An electron in a hexagonal nanocrystal with 13 facets

In nm, the crystal is cut out by z ≥ −2, x ≤ 2 and x + z ≤ 4, with their images under rotations by 60° about z. Bound the lowest eigenvalue λ of the continuum −∇² with hard walls, and the confinement energy 38.1λ/m meV for an effective mass of m = 0.04 electron masses.

Bounds are rounded outwards (lower ones down, upper ones up). Gaps, percentages and energies in meV come from the printed bounds.

facet | copies | corners | area | distance from (0, 0, 1/2) | copies×area/distance
z = −2 | 1 | (−2, −2√3/3, −2), (0, −4√3/3, −2), (2, −2√3/3, −2), (2, 2√3/3, −2), (0, 4√3/3, −2), (−2, 2√3/3, −2) | 8√3 | 5/2 | 16√3/5
x = 2 | 6 | (2, −2√3/3, −2), (2, 2√3/3, −2), (2, 2√3/3, 2), (2, −2√3/3, 2) | 16√3/3 | 2 | 16√3
x + z = 4 | 6 | (2, −2√3/3, 2), (2, 2√3/3, 2), (0, 0, 4) | 4√6/3 | 7√2/4 | 32√3/7

The volume is 20√3/3 + 64√3/3 + 28√3/3 = 112√3/3, and a ball of that volume has a lower level (Faber–Krahn), so λ ≥ 1.591. A trial state that is constant on scaled copies of the surface gives λ ≤ π²Σ(area/distance)/(3×volume) ≈ π²×41.173/(3×64.663), at most 2.095.

The section at height z has the area S = 8√3 for −2 ≤ z ≤ 2 and 32√3 − 16√3 z + 2√3 z² for 2 ≤ z ≤ 4. By Faber–Krahn in the plane it costs at least V = (2.4048255…)²π/S, so the lowest level of −f″ + Vf is a lower bound. With each slab's least V, integrate −f″ + Vf = 1.67f downwards from f(4) = 0:

down to z | largest S | V ≥ | −f′/f
3.6 | 0.5543 | 32.7 | 5.70
3.2 | 2.217 | 8.19 | 2.82
2.8 | 4.988 | 3.64 | 1.75
2.4 | 8.868 | 2.04 | 1.12
2 | 13.86 | 1.31 | 0.669
1.6 | 13.86 | 1.31 | 0.410
1.2 | 13.86 | 1.31 | 0.226
0.8 | 13.86 | 1.31 | 0.072
0.4 | 13.86 | 1.31 | −0.072
0 | 13.86 | 1.31 | −0.226
−0.4 | 13.86 | 1.31 | −0.410
−0.8 | 13.86 | 1.31 | −0.669
−1.2 | 13.86 | 1.31 | −1.12
−1.6 | 13.86 | 1.31 | −2.34
−2 | 13.86 | 1.31 | −55

With no node, λ ≥ 1.67. Among states even under x → −x and y → −y, Liu's Crouzeix–Raviart bound (10741 faces) puts the first two levels above 1.63 and 2.63. Given the second, Lehmann–Goerisch turns each Ritz upper bound into a lower one, here with polynomials on 50 tetrahedra:

degree | functions | lower | upper | gap/upper | time
2 | 65 | 1.67 | 1.81 | 7.7% | 10 ms
3 | 221 | 1.7601 | 1.7648 | 0.27% | 30 ms
4 | 526 | 1.76275 | 1.76361 | 0.049% | 50 ms
6 | 1783 | 1.76329 | 1.76341 | 0.0068% | 0.3 s

With 1.76329 ≤ λ ≤ 1.76341, the energy is 1679.53 to 1679.65 meV, of which Faber–Krahn proves 90% and the slices 95%. The lowest level that is odd under x → −x lies in [3.849, 3.861], by the same method, so it is 1986 to 1999 meV higher.